Matching powers in a factorization for a five-term power-law potential in three dimensions

(a) A particle in three dimensions has H = −∇² + V with V = r⁴ + 3r³ − 3r²/4 − 39r/4 + 6/r (ħ²/2m = 1). E₀ is its lowest energy with angular momentum ℓ = 1. Choose the factorization so as to cancel as much of V as possible. Does it give E₀ exactly?
(b) As in (a), with V = r⁴ + 3r³ − 3r²/4 − 47r/4 + 9/r and ℓ = 2.

Bounds are rounded outwards (lower ones down, upper ones up). Gaps and percentages come from the rounded numbers as printed.

(a) Writing ψ = rYf(r), with Y a spherical harmonic, makes f a radial function in 5 dimensions, with ∇²f = f″ + 4f′/r and weight r⁴.

For real W(r), integrating ‖f′ + Wf‖² by parts gives H = A†A + U, with A = d/dr + W and U = V + div W − W², where div W = W′ + 4W/r (it is enough to treat f that vanish near r = 0). As A†A ≥ 0, E₀ ≥ inf U, and a number lies under U if the difference can be written with no negative term. Take W = ar² + br + k, and cancel the coefficients in U of
  r⁴: 1 − a² = 0, take a = 1
  r³: 3 − 2ab = 3 − 2b = 0, so b = 3/2
  r²: −2ak − b² − 3/4 = −2k − 3 = 0, so k = −3/2

With W = r² + 3r/2 − 3/2,
  div W = 6r + 15/2 − 6/r and W² = r⁴ + 3r³ − 3r²/4 − 9r/2 + 9/4
  U = 3r/4 + 21/4
  U − 21/4 = 3r/4 ≥ 0
so E₀ ≥ 21/4 = 5.25, though not with equality, as U isn't constant.

It pays to cancel less. For W = 99r²/100 + 38r/25 − 36/25,
  div W = 297r/50 + 38/5 − 144/(25r) and W² = 9801r⁴/10000 + 1881r³/625 − 338r²/625 − 2736r/625 + 1296/625
  U = 199r⁴/10000 − 6r³/625 − 523r²/2500 + 1419r/2500 + 3454/625 + 6/(25r)
  r(U − 153/25) = 199r⁵/10000 − 6r⁴/625 − 523r³/2500 + 1419r²/2500 − 371r/625 + 6/25 = (r − 4/3)²[(r − 1)²(199r/10000 + 1249/15000) + 457r/30000 + 97/1875] + 41r³/15000 + 133r²/27000 ≥ 0
so E₀ ≥ 153/25 = 6.12.

Upper bound. The mean energy of any trial state is at least E₀. The state f = e^(−a²r²/2) has ⟨rⁿ⁺²⟩/⟨rⁿ⟩ = (n + 5)/(2a²) and ⟨r⟩ = 8/(3√π·a), and kinetic energy 5a²/2. So ⟨H⟩ = 5a²/2 + 35/(4a⁴) + 24/(√π·a³) − 15/(8a²) − 26/(√π·a) + 8a/√π, which has a minimum near a = 1.34, and a = 4/3 gives E₀ ≤ 40/9 + 2835/1024 + 81/(8√π) − 135/128 − 39/(2√π) + 32/(3√π) < 6.888.

A more flexible state does better. Take f = (1 − r/3)φ with φ = r⁴ e^(−5r), so that f′/φ = 5r/3 − 20/3 + 4/r. Averaging over the normalized φ², ⟨rⁿ⁺¹⟩/⟨rⁿ⟩ = (n + 13)/10, so ⟨1/r²⟩ = 25/33, ⟨1/r⟩ = 5/6, ⟨r⟩ = 13/10, ⟨r²⟩ = 91/50, ⟨r³⟩ = 273/100, ⟨r⁴⟩ = 546/125, ⟨r⁵⟩ = 4641/625 and ⟨r⁶⟩ = 41769/3125. Then
  norm = ⟨r²/9 − 2r/3 + 1⟩ = 91/450 − 13/15 + 1 = 151/450
  kinetic = ⟨25r²/9 − 200r/9 + 520/9 − 160/(3r) + 16/r²⟩ = 91/18 − 260/9 + 520/9 − 400/9 + 400/33 = 107/66
  potential = ⟨r⁶/9 − r⁵/3 − 13r⁴/12 + 29r³/12 + 23r²/4 − 109r/12 − 4 + 6/r⟩ = 4641/3125 − 1547/625 − 1183/250 + 2639/400 + 2093/200 − 1417/120 − 4 + 5 = 79813/150000
and E₀ ≤ (107/66 + 79813/150000)/(151/450) < 6.418.

So 6.120 ≤ E₀ ≤ 6.418, a gap of 4.3% of the height above the bottom of the well (6.86). Numerically (uncertified) E₀ ≈ 6.1407. On the same scale the lower bounds 5.250 and 6.120 miss it by 13% and 0.30%, and the upper bounds 6.888 and 6.418 by 11% and 4.0%.

(b) Writing ψ = r²Yf(r), with Y a spherical harmonic, makes f a radial function in 7 dimensions, with ∇²f = f″ + 6f′/r and weight r⁶.

For real W(r), integrating ‖f′ + Wf‖² by parts gives H = A†A + U, with A = d/dr + W and U = V + div W − W², where div W = W′ + 6W/r (it is enough to treat f that vanish near r = 0). Take W = ar² + br + k, and cancel the coefficients in U of
  r⁴: 1 − a² = 0, take a = 1
  r³: 3 − 2ab = 3 − 2b = 0, so b = 3/2
  r²: −2ak − b² − 3/4 = −2k − 3 = 0, so k = −3/2

With W = r² + 3r/2 − 3/2,
  div W = 8r + 21/2 − 9/r and W² = r⁴ + 3r³ − 3r²/4 − 9r/2 + 9/4
  U = 3r/4 + 33/4
  U − 33/4 = 3r/4 ≥ 0
so E₀ ≥ 33/4 = 8.25, though not with equality, as U isn't constant.

It pays to cancel less. For W = 49r²/50 + 77r/50 − 73/50,
  div W = 196r/25 + 539/50 − 219/(25r) and W² = 2401r⁴/2500 + 3773r³/1250 − 49r²/100 − 5621r/1250 + 5329/2500
  U = 99r⁴/2500 − 23r³/1250 − 13r²/50 + 1467r/2500 + 21621/2500 + 6/(25r)
  r(U − 461/50) = 99r⁵/2500 − 23r⁴/1250 − 13r³/50 + 1467r²/2500 − 1429r/2500 + 6/25 = (r − 5/4)²[(r − 1)²(99r/2500 + 96/625) + 31r²/5000 + 5889r/40000] + 253r²/40000 + 311r/640000 ≥ 0
so E₀ ≥ 461/50 = 9.22.

Upper bound. The state f = e^(−a²r²/2) has ⟨rⁿ⁺²⟩/⟨rⁿ⟩ = (n + 7)/(2a²) and ⟨r⟩ = 16/(5√π·a), and kinetic energy 7a²/2. So ⟨H⟩ = 7a²/2 + 63/(4a⁴) + 192/(5√π·a³) − 21/(8a²) − 188/(5√π·a) + 48a/(5√π), which has a minimum near a = 1.41, and a = 3/2 gives E₀ ≤ 63/8 + 28/9 + 512/(45√π) − 7/6 − 376/(15√π) + 72/(5√π) < 10.23.

So 9.22 ≤ E₀ ≤ 10.23, a gap of 10% of the height above the bottom of the well (9.67). Numerically (uncertified) E₀ ≈ 9.247. On the same scale the lower bounds 8.25 and 9.22 miss it by 10% and 0.28%, and the upper by 10%.